The ground state's angular momentum in a quantum ring in a non-uniform field

The Hamiltonian H = (−i∇ − A)² acts on the continuum ring 2/3 < r < 1, with ψ = 0 at r = 2/3 and ψ = 0 at r = 1. The field is B = 2 − 16r², in the hole too, plus a line of 2/3 flux quanta at the centre, so A_φ = (2/3)/r + r − 4r³. Which angular factor e^(imφ) has the lowest level E, and what is E?

Bounds are rounded outwards (lower ones down, upper ones up). Gaps come from the printed numbers.

The enclosed flux is Φ = 2/3 + r² − 4r⁴ quanta, and sector m has the potential (m − Φ)²/r². Since −7/3 ≤ Φ ≤ 26/81, any m < −3 or m > 1 has a higher potential everywhere than the nearer of those two, and can't be lowest. Put r = 2/3 + (1/3)x and call the radial function f(x). For f > 0 obeying the boundary conditions, a sector's lowest level lies within the range of Hf/f (Barta). When its numerator and denominator are expanded in x^j(1 − x)^(n − j), with n the larger degree, Hf/f is a weighted mean of the ratios of their coefficients. Numerical solutions suggest separating the sectors at 89.15.

m = −1: Hf = [−(26244 + 26244x + 6561x²)f″ − (13122 + 6561x)f′ + (11449 − 19688x − 10154x² + 9160x³ + 12601x⁴ + 6304x⁵ + 1720x⁶ + 256x⁷ + 16x⁸)f]/(2916 + 2916x + 729x²).
  f = x(1 − x)(124 + 93x − 92x² − 59x³ + 22x⁴ + 23x⁵ − 9x⁶), f′ = 124 − 62x − 555x² + 132x³ + 405x⁴ + 6x⁵ − 224x⁶ + 72x⁷,
  Hf/f = (32177644 + 56215903x + 9733127x² − 36877380x³ − 12322802x⁴ + 9203394x⁵ + 2099703x⁶ − 986553x⁷ + 74904x⁸ + 222527x⁹ + 52847x¹⁰ − 12488x¹¹ − 9240x¹² − 1936x¹³ − 144x¹⁴)/(361584 + 632772x + 93312x² − 372519x³ − 174960x⁴ + 88209x⁵ + 56862x⁶ − 9477x⁷ − 6561x⁸).
The ratios are 32177644/361584 ≈ 88.99, 506702919/5694948 ≈ 88.97, 3668705470/41223492 ≈ 89.00, 16177422994/181720017 ≈ 89.02, 48511982302/544804299 ≈ 89.04, 104613021347/1174701852 ≈ 89.05, 167242866417/1877915664 ≈ 89.06, 201307661955/2260390617 ≈ 89.06, 183289271661/2057977206 ≈ 89.06, 125592616719/1410038361 ≈ 89.07, 63739132875/715558698 ≈ 89.08, 23228256033/260788086 ≈ 89.07, 5745625893/64527435 ≈ 89.04, 863649945/9703719 ≈ 89.00, 59569506/669222 ≈ 89.01, all below 89.15.

m = −3: Hf = [−(26244 + 26244x + 6561x²)f″ − (13122 + 6561x)f′ + (72361 − 49496x − 38342x² − 1208x³ + 11305x⁴ + 6304x⁵ + 1720x⁶ + 256x⁷ + 16x⁸)f]/(2916 + 2916x + 729x²).
  f = x(1 − x)(76 + 57x − 67x²), f′ = 76 − 38x − 372x² + 268x³,
  Hf/f = (26022244 + 24691069x − 3550059x² + 1038930x³ + 3359238x⁴ + 1204425x⁵ − 267387x⁶ − 304872x⁷ − 99432x⁸ − 16240x⁹ − 1072x¹⁰)/(221616 + 387828x + 26244x² − 153819x³ − 48843x⁴).
The ratios are 26022244/221616 ≈ 117.42, 284913509/2603988 ≈ 109.41, 1389670542/13489416 ≈ 103.02, 3984186222/40611861 ≈ 98.10, 7449951132/78726168 ≈ 94.63, 9513054261/102659967 ≈ 92.67, 8419747662/91126458 ≈ 92.40, 5112132912/54280611 ≈ 94.18, 2042109792/20706516 ≈ 98.62, 485292384/4546773 ≈ 106.73, 52076844/433026 ≈ 120.26, all above 89.15.

m = −2: Hf = [−(26244 + 26244x + 6561x²)f″ − (13122 + 6561x)f′ + (35344 − 34592x − 24248x² + 3976x³ + 11953x⁴ + 6304x⁵ + 1720x⁶ + 256x⁷ + 16x⁸)f]/(2916 + 2916x + 729x²).
  f = x(1 − x)(28 + 21x − 17x² − 17x³ + 9x⁴), f′ = 28 − 14x − 114x² + 130x⁴ − 54x⁵,
  Hf/f = (7340680 + 13787944x + 605054x² − 6066246x³ − 389208x⁴ + 460821x⁵ − 308481x⁶ − 231297x⁷ − 23007x⁸ + 23480x⁹ + 10856x¹⁰ + 2032x¹¹ + 144x¹²)/(81648 + 142884x + 32076x² − 83835x³ − 35721x⁴ + 13851x⁵ + 6561x⁶).
The ratios are 7340680/81648 ≈ 89.91, 101876104/1122660 ≈ 90.75, 636757318/6992568 ≈ 91.06, 2373270814/26058105 ≈ 91.08, 5880889368/64644804 ≈ 90.97, 10215408861/112376079 ≈ 90.90, 12762334566/140252310 ≈ 91.00, 11557774710/126527427 ≈ 91.35, 7529449932/81822960 ≈ 92.02, 3438784125/36961029 ≈ 93.04, 1043446860/11061846 ≈ 94.33, 188316738/1968300 ≈ 95.67, 15212772/157464 ≈ 96.61, all above 89.15.

m = 0: Hf = [−(26244 + 26244x + 6561x²)f″ − (13122 + 6561x)f′ + (676 − 4784x + 3940x² + 14344x³ + 13249x⁴ + 6304x⁵ + 1720x⁶ + 256x⁷ + 16x⁸)f]/(2916 + 2916x + 729x²).
  f = x(1 − x)(268 + 201x − 218x² − 122x³ + 69x⁴ + 35x⁵ − 17x⁶), f′ = 268 − 134x − 1257x² + 384x³ + 955x⁴ − 204x⁵ − 364x⁶ + 136x⁷,
  Hf/f = (69675280 + 122344906x + 12655625x² − 77787177x³ − 21744612x⁴ + 17628233x⁵ + 4321110x⁶ − 1367358x⁷ + 260937x⁸ + 392411x⁹ + 79367x¹⁰ − 31256x¹¹ − 19176x¹² − 3792x¹³ − 272x¹⁴)/(781488 + 1367604x + 145800x² − 844911x³ − 313470x⁴ + 214326x⁵ + 102789x⁶ − 24057x⁷ − 12393x⁸).
The ratios are 69675280/781488 ≈ 89.157, 1097798826/12308436 ≈ 89.191, 7943589883/89040060 ≈ 89.214, 34978784911/392039433 ≈ 89.223, 104693466087/1173419541 ≈ 89.221, 225272643228/2525061357 ≈ 89.215, 359306877699/4027601070 ≈ 89.211, 431481370716/4836425841 ≈ 89.215, 391960929825/4392859230 ≈ 89.227, 267990124617/3002957307 ≈ 89.242, 135731693520/1520800434 ≈ 89.250, 49376770155/553315374 ≈ 89.238, 12196916496/136737801 ≈ 89.199, 1832060835/20549052 ≈ 89.155, 126404226/1417176 ≈ 89.194, all above 89.15.

m = 1: Hf = [−(26244 + 26244x + 6561x²)f″ − (13122 + 6561x)f′ + (3025 + 10120x + 18034x² + 19528x³ + 13897x⁴ + 6304x⁵ + 1720x⁶ + 256x⁷ + 16x⁸)f]/(2916 + 2916x + 729x²).
  f = x(1 − x)(60 + 45x − 51x² − 25x³ + 19x⁴), f′ = 60 − 30x − 288x² + 104x³ + 220x⁴ − 114x⁵,
  Hf/f = (16085364 + 27748401x + 1409409x² − 12334147x³ − 3890403x⁴ − 250893x⁵ − 467421x⁶ − 205137x⁷ + 31203x⁸ + 64440x⁹ + 25464x¹⁰ + 4464x¹¹ + 304x¹²)/(174960 + 306180x + 26244x² − 188811x³ − 54675x⁴ + 37179x⁵ + 13851x⁶).
The ratios are 16085364/174960 ≈ 91.94, 220772769/2405700 ≈ 91.77, 1368275844/14941584 ≈ 91.58, 5066702078/55404729 ≈ 91.45, 12489267024/136551906 ≈ 91.46, 21590306289/235559583 ≈ 91.66, 26831390184/291512520 ≈ 92.04, 24134297112/260648847 ≈ 92.59, 15571985616/167047434 ≈ 93.22, 7012472616/74816541 ≈ 93.73, 2084333472/22228668 ≈ 93.77, 365007384/3936600 ≈ 92.72, 28221048/314928 ≈ 89.61, all above 89.15.

So the ground state has m = −1. Polynomials fitted to flatten Hf/f about the numerical energies, checked exactly, for it and for m = 0, which lies about 0.169 higher:
degree | E ≥ | E ≤ | m = 0 level ≥ | ≤ | E's gap/splitting | seconds
4 | 85 | 122 | 84 | 126 | 220 | 0.008
6 | 88.4 | 89.8 | 88.3 | 90.2 | 8.3 | 0.02
8 | 89.0481 | 89.0560 | 89.210 | 89.233 | 0.047 | 0.02
11 | 89.051918 | 89.051987 | 89.221151 | 89.221219 | 4.1e-4 | 0.04
15 | 89.0519524667 | 89.0519524713 | 89.2211850870 | 89.2211850893 | 2.7e-8 | 0.05

The candidate sectors' lowest levels are about 97.418 (m = −3), 91.790 (m = −2), 89.052 (m = −1), 89.221 (m = 0) and 92.310 (m = 1). The commutator bound H ≥ −B gives only 46/9.

The lowest sector as B is scaled, with the flux line fixed:
factor | m | lower | upper
0.3 | 0 | 88.6192 | 88.6193
0.55 | 0 | 88.5535 | 88.5536
0.85 | 0 | 88.8867 | 88.8868
1 | −1 | 89.0519 | 89.0520
1.1 | −1 | 88.9804 | 88.9805
So E is lower at factor 0.55 than at 0.3, although the field is stronger.